A one-dimensional mixture of three Bose gases and one Fermi gas with contact repulsion

Spinless particles fill an infinite line, with ħ = 1, total density 1 and pair potentials λc δ(x − x′). We bound the ground-state energy per particle, E, at λ = 0.02, 0.1, 1 and 2.

Species | Density | Mass | c with A | c with B | c with C | c with D
A (boson) | 0.1 | 1 | 6 | 4 | 1 | 2
B (boson) | 0.2 | 0.5 | 4 | 4 | 2 | 0
C (boson) | 0.3 | 5 | 1 | 2 | 8 | 2
D (fermion) | 0.4 | 2 | 2 | 0 | 2 | –

Bounds on E and e(γ) are rounded outwards (lower ones down, upper ones up). Gaps come from the printed numbers.

A Lieb–Liniger gas of density n, inverse mass μ and coupling g has the energy density μn³e(γ)/2, with γ = g/(μn). Here e rises from γ at weak coupling to π²/3, and is enclosed from its integral equation, at the unrounded γ. The lowest state of any symmetry is bosonic, so this is a lower bound for any set of species that share μ and g. Split H into such pieces, where the μ's of those that hold a species add to at most its 1/mass, and the g's of those that hold a pair to at most its λc. The pieces' energies add to a lower bound. Like fermions never meet, so their coupling counts as ∞.

λ | Piece | n | μ | g | γ | e(γ) ≥ | Energy
0.02 | ABC | 0.6 | 0.057 | 0.02 | 0.585 | 0.41688 | 0.002566
0.02 | AB | 0.3 | 0.83 | 0.04 | 0.161 | 0.13498 | 0.001512
0.02 | AD | 0.5 | 0.0071 | 0.04 | 11.3 | 2.3930 | 0.001062
0.02 | BC | 0.5 | 0.045 | 0.02 | 0.889 | 0.58352 | 0.001641
0.02 | CD | 0.7 | 0.016 | 0.04 | 3.57 | 1.4917 | 0.004093
0.02 | A | 0.1 | 0.1059 | 0.02 | 1.89 | 1.0109 | 0.000054
0.02 | C | 0.3 | 0.082 | 0.08 | 3.25 | 1.4161 | 0.001568
0.02 | D | 0.4 | 0.4769 | ∞ | ∞ | 3.2898 | 0.050205
So E ≥ 0.0627. Unused coupling: AB 0.02.
0.1 | ABC | 0.6 | 0.026 | 0.034 | 2.18 | 1.110 | 0.00312
0.1 | ACD | 0.8 | 0.027 | 0.0659 | 3.05 | 1.365 | 0.00943
0.1 | AB | 0.3 | 0.89 | 0.2 | 0.749 | 0.5097 | 0.00612
0.1 | AD | 0.5 | 0.024 | 0.1341 | 11.2 | 2.387 | 0.00358
0.1 | BC | 0.5 | 0.095 | 0.166 | 3.49 | 1.474 | 0.00875
0.1 | CD | 0.7 | 0.042 | 0.1341 | 4.56 | 1.692 | 0.01219
0.1 | A | 0.1 | 0.033 | 0.166 | 50.3 | 3.043 | 0.00005
0.1 | C | 0.3 | 0.01 | 0.4 | 133 | 3.193 | 0.00043
0.1 | D | 0.4 | 0.407 | ∞ | ∞ | 3.289 | 0.04284
So E ≥ 0.0865. Unused coupling: AB 0.166, AC 0.0001.
1 | ACD | 0.8 | 0.13 | 1 | 9.62 | 2.282 | 0.0759
1 | AB | 0.3 | 0.74 | 2.5 | 11.3 | 2.392 | 0.0239
1 | AD | 0.5 | 0.13 | 1 | 15.4 | 2.586 | 0.0210
1 | CD | 0.7 | 0.07 | 1 | 20.4 | 2.733 | 0.0328
1 | B | 0.2 | 1.26 | 1.5 | 5.95 | 1.912 | 0.0096
1 | D | 0.4 | 0.17 | ∞ | ∞ | 3.289 | 0.0179
So E ≥ 0.181. Unused coupling: AA 1.5, AB 1.5, BC 2, CC 6.
2 | ACD | 0.8 | 0.16 | 2 | 15.6 | 2.595 | 0.1063
2 | AB | 0.3 | 0.59 | 4.1 | 23.2 | 2.791 | 0.0222
2 | AD | 0.5 | 0.25 | 2 | 16.0 | 2.608 | 0.0408
2 | CD | 0.7 | 0.04 | 2 | 71.4 | 3.113 | 0.0214
2 | B | 0.2 | 1.41 | 3.9 | 13.8 | 2.523 | 0.0142
2 | D | 0.4 | 0.05 | ∞ | ∞ | 3.289 | 0.0053
So E ≥ 0.210. Unused coupling: AA 3.9, AB 3.9, BC 4, CC 12.

From above, a group of species shares one Lieb–Liniger wavefunction, with μ averaged over its particles and g over its pairs. Groups that overlap are independent, and add the mean field λc n n′ for each two of their species. Separate domains divide the line; n is then the density inside one, and its energy is weighted by its share.

λ | Group | Domain (share) | n | μ | g | γ | e(γ) ≤ | Energy
0.02 | AB | 1 (1) | 0.3 | 5/3 | 19/225 | 0.169 | 0.1413 | 0.00318
0.02 | C | 1 (1) | 0.3 | 0.2 | 0.16 | 2.67 | 1.261 | 0.00340
0.02 | D | 1 (1) | 0.4 | 0.5 | ∞ | ∞ | 3.290 | 0.05264
Mean field adds 0.00940, so E ≤ 0.0687.
0.1 | AB | 1 (1) | 0.3 | 5/3 | 19/45 | 0.844 | 0.5606 | 0.01261
0.1 | C | 1 (1) | 0.3 | 0.2 | 0.8 | 13.3 | 2.502 | 0.00676
0.1 | D | 1 (1) | 0.4 | 0.5 | ∞ | ∞ | 3.290 | 0.05264
Mean field adds 0.04700, so E ≤ 0.1191.
1 | A | 1 (0.38) | 5/19 | 1 | 6 | 22.8 | 2.785 | 0.0096
1 | C | 1 (0.38) | 15/19 | 0.2 | 8 | 50.7 | 3.046 | 0.0570
1 | B | 2 (0.62) | 10/31 | 2 | 4 | 6.20 | 1.946 | 0.0405
1 | D | 2 (0.62) | 20/31 | 0.5 | ∞ | ∞ | 3.290 | 0.1369
Mean field adds 0.0789, so E ≤ 0.323.
2 | A | 1 (0.15) | 2/3 | 1 | 12 | 18.0 | 2.672 | 0.0594
2 | B | 2 (0.57) | 20/57 | 2 | 8 | 11.4 | 2.401 | 0.0591
2 | D | 2 (0.57) | 40/57 | 0.5 | ∞ | ∞ | 3.290 | 0.1620
2 | C | 3 (0.28) | 15/14 | 0.2 | 16 | 74.7 | 3.121 | 0.1075
So E ≤ 0.388.

Method | λ = 0.02 | λ = 0.1 | λ = 1 | λ = 2
E ≥, pieces of one species (0.03 s per λ) | 0.0577 | 0.0654 | 0.081 | 0.084
E ≥, pieces of up to two species (0.09 s) | 0.0623 | 0.0843 | 0.167 | 0.191
E ≥, pieces of up to three species (0.1 s) | 0.0627 | 0.0865 | 0.181 | 0.210
E ≥, pieces of up to four species (0.1 s) | 0.0627 | 0.0865 | 0.181 | 0.210
E ≤, all independent | 0.0688 | 0.1205 | 0.632 | 1.185
E ≤, one group | 1.2502 | 1.2502 | 1.251 | 1.251
E ≤, all apart | 0.1677 | 0.3153 | 0.688 | 0.800
E ≤, best grouping | 0.0687 | 0.1191 | 0.323 | 0.388
best gap/upper bound | 8.7% | 27% | 44% | 46%